Quantum free energy of a crystal with the corner-linked octahedra structure at T = 1/8

An infinite crystal has lattice vectors (2, 0, 0), (0, 2, 0) and (0, 0, 2), with A of mass 3 at (0, 0, 0) and B of mass 1 at (1, 0, 0), (0, 1, 0), (0, 0, 1). Each pair along a unit vector n has energy ½κ(n·(u − u′))² in its displacements, with κ = 1 at distance 1 and κ = 1 at distance √2. With ħ and Boltzmann's constant 1, bound W, the excess of the quantum over the classical free energy per mode.

Bounds are rounded outwards (lower ones down, upper ones up), and the gaps between them come from the printed numbers.

W is the mean of g = T ln(sinh y/y), y = 4√x, over the eigenvalues x = ω² of D, the matrix of force constants with each row divided by the mass of its site. As a sum of T ln(1 + x/ν²) over Matsubara frequencies ν, g(x) has derivatives of alternating sign. Since (a − b)² ≤ 2a² + 2b² for each spring, x is at most twice the highest ω² of one atom with the rest clamped, so x ≤ 12.

Site A has six springs of 1 to mass 1, so its own block of D has eigenvalues 2/3, 2/3, 2/3 and it adds to tr D² 3×(2/3)² + 6×1/3 = 10/3.
Each of the three sites B has two springs of 1 to mass 3 and eight springs of 1 to mass 1, so its own block of D has eigenvalues 2, 2, 6 and it adds to tr D² 2×2² + 6² + 2×1/3 + 8×1 = 158/3.

For k = 0, 1, …, the moments mₖ = ⟨xᵏ⟩ begin 1, 8/3, 121/9, 4639/54, 49249/81, 1105313/243. The means of (12 − x)xᵏ begin 28/3, 167/9, 4073/54, 34253/81, 667651/243.

A Gauss, Radau or Lobatto rule replaces the spectrum by a few weighted nodes with the same moments up to order K, fixing none, one or both ends of x's range as nodes. The others are the roots of a polynomial that is orthogonal under the weight which vanishes at those ends. The rule integrates a Hermite interpolant of g, whose remainder has one sign, so rules with a node at 0 give lower bounds and the others upper bounds.
K = 1: Lobatto gives (7/9) g(0) + (2/9) g(12), so W ≥ 0.292.
   Gauss gives g(8/3), so W ≤ 0.496.
K = 2: Radau gives (57/121) g(0) + (64/121) g(121/24), so W ≥ 0.402.
   Radau gives (784/841) g(167/84) + (57/841) g(12) ≈ 0.3749 + 0.0892, so W ≤ 0.465.
K = 3: Lobatto gives 0.3974 g(0) + 0.57527 g(4.0649) + 0.027355 g(12) ≈ 0 + 0.37997 + 0.03602, so W ≥ 0.415.
   Gauss, from the roots of 114x² − 901x + 870, gives 0.7274 g(1.126) + 0.2726 g(6.777) ≈ 0.1914 + 0.2514, so W ≤ 0.443.
K = 4: Radau, from the roots of 348x² − 3358x + 5719, gives 0.2523 g(0) + 0.55363 g(2.2086) + 0.194053 g(7.44081) ≈ 0 + 0.24006 + 0.18989, so W ≥ 0.429.
   Radau, from the roots of 996x² − 7054x + 5975, gives 0.68086 g(0.9837) + 0.31057 g(6.099) + 0.0085713 g(12) ≈ 0.1613 + 0.2677 + 0.0113, so W ≤ 0.441.
K = 5: Lobatto, from the roots of 1258335x² − 11131062x + 16569178, gives 0.2163 g(0) + 0.55331 g(1.894) + 0.22693 g(6.952) + 0.0034190 g(12) ≈ 0 + 0.2148 + 0.2127 + 0.0045, so W ≥ 0.4320.
   Gauss, from the roots of 77922x³ − 981984x² + 3099014x − 1755885, gives 0.5601 g(0.7225) + 0.3067 g(3.916) + 0.13323 g(7.9632) ≈ 0.1038 + 0.1976 + 0.1361, so W ≤ 0.4375.

Gaps are relative to the last row's midpoint, W ≈ 0.436, and some odd K are skipped.
K | W ≥ | W ≤ | gap/W
6 | 0.4344 | 0.4369 | 0.57%
7 | 0.4349 | 0.4364 | 0.34%
8 | 0.43555 | 0.43620 | 0.15%
10 | 0.43584 | 0.43603 | 0.044%
12 | 0.435919 | 0.435974 | 0.013%
These rules and 12 exact moments took 1 s. The Wigner–Kirkwood series begins with about 0.8889 − 2.390 + 15.51 − 131.8 ≈ −117.8, with growing terms. At K = 8, knowing only x ≤ 24 gives W ≤ 0.43626, and having no ceiling W ≤ 0.43632, which multiply the gap by 1.1 and 1.2.

The derivatives of √x alternate too, so the K = 12 rules put the zero-point energy per mode at 0.7202 ≤ ⟨ω⟩/2 ≤ 0.7244.